How a Zeeman field on S polarizes the rest of HAlS

HAlS is linear, in the order H–Al–S along z. It has Al–H = 1.57 Å and Al–S = 2.01 Å. Ĥ is the Coulomb Hamiltonian of 10 electrons (20 more are frozen) in 9 orbitals: 7σ² 8σ² 9σ² 3π⁴ of Hartree–Fock (RHF) in cc-pVDZ, and the 4 virtual combinations closest to the STO-3G space. Its rounded integrals define a finite-basis problem, not the continuum one. Energies are in Eh, with totals counted from E(RHF) = −640.049 Eh. The Fock levels are 7σ −0.872 (84% on S), 8σ −0.560 (51% on H), 9σ −0.418 (66% on S), 3π −0.344 (86% on S), 4π 0.186 (85% on Al), 10σ 0.219 (52% on Al) and 11σ 0.649 (64% on Al). Percentages are uncertified weights of orbitals on atoms and, below, of vectors in excitations i → a of the RHF determinant (only the largest are listed).

ψ is the lowest of 1436 ¹A₁ states (in C₂v), with energy E₀. Let O_b be the valence spin S_z on atom b, in Löwdin-orthogonalized projections of the valence STO-3G functions. Adding −εO_a to Ĥ, where a is S, changes ⟨O_b⟩ by εR_b to first order. Bound R_b, first when b is H. Bounds are rounded outwards. Widths are taken from the printed bounds; other table entries, intermediate steps and diagnostics use unrounded values.

As an exception, the self-response's ratio to the uncoupled one comes from the printed numbers. Its range is rounded outwards.

R_b = 2⟨f|K⁻¹|g⟩, where K = Ĥ − E₀, and f and g are O_aψ and O_bψ, both triplets. An untimed diagonalization, then verified, supplies ψ and the gap in K ⪰ Δ for each symmetry in which f has a part:
symmetry | states | lowest state | Δ | f consists of | ‖f‖ | ‖g‖ | ⟨f, g⟩
³A₁ | 1880 | 89% 3π → 4π | 0.217 | 51% 3π → 4π and 18% 9σ → 10σ | 0.5636 | 0.3829 | −0.0034

For any x and y, with residuals r = f − Kx and s = g − Ky, J = ⟨f, y⟩ + ⟨x, s⟩ is off by ⟨r|K⁻¹|s⟩. As ‖2K⁻¹ − 1/Δ‖ ≤ 1/Δ, R_b lies in 2J + (⟨r, s⟩ ± ‖r‖‖s‖)/Δ (Barnsley–Robinson). With x = y = 0 this is (−0.003410 ± 0.5636×0.3829)/0.217 ≈ [−1.02, 0.98]. Taking x = f/ω, with f's mean excitation energy ω = 0.343, and y likewise, gives −0.0469 + (−0.009158 ± 0.4278×0.1713)/0.217 ≈ [−0.43, 0.25]. Later rows make J stationary in larger spaces: the span of O_cψ over all atoms c, or excitations of the determinant. Widths are relative to the uncertified R_b = −0.0606.
x and y | dimension | ms | 2J | centre shift | ± | R_b | relative width | R_a
x = y = 0 | 0 | 5 | 0 | −0.016 | 0.994 | [−1.02, 0.98] | 3300% | [0.00, 2.93]
x ∝ f, y ∝ g | 1 | 9 | −0.047 | −0.042 | 0.338 | [−0.43, 0.25] | 1120% | [1.85, 3.55]
span of all O_cψ | 2 | 6 | −0.047 | −0.062 | 0.34 | [−0.45, 0.24] | 1140% | [1.85, 3.55]
singles | 8 | 130 | −0.053 | −0.027 | 0.664 | [−0.75, 0.59] | 2210% | [1.88, 4.62]
up to doubles | 73 | 600 | −0.06 | −0.003 | 0.533 | [−0.60, 0.47] | 1770% | [2.11, 3.91]
up to triples | 373 | 28 | −0.061 | 1×10⁻⁵ | 0.075 | [−0.14, 0.02] | 264% | [2.39, 2.71]
up to quadruples | 972 | 43 | −0.0607 | 0.0007 | 0.0136 | [−0.074, −0.046] | 46% | [2.423, 2.468]
up to quintuples | 1568 | 93 | −0.06063 | 0.00012 | 0.00205 | [−0.0626, −0.0584] | 6.9% | [2.4266, 2.4316]

The 2 vectors made from the correlated ψ give an interval 1.6 times narrower than the 73 excitations of the determinant.

For all atoms, beside the uncertified sum over uncoupled RHF orbitals:
b | bonds from S | ⟨f, g⟩ | uncoupled | x ∝ f, y ∝ g | span of all O_cψ | up to quintuples | first of all the trial spaces to fix the sign
S | 0 | 0.3177 | 0.755 | [1.85, 3.55] | [1.85, 3.55] | [2.4266, 2.4316] | x ∝ f, y ∝ g
Al | 1 | −0.3142 | −0.733 | [−3.35, −1.69] | [−3.45, −1.74] | [−2.3720, −2.3652] | x ∝ f, y ∝ g
H | 2 | −0.0034 | −0.023 | [−0.43, 0.25] | [−0.45, 0.24] | [−0.0626, −0.0584] | up to quadruples

Alternation of the sign with the number of bonds provably fails at H. By the best bounds on R_a, the self-response is 3.21 to 3.23 times the uncoupled one.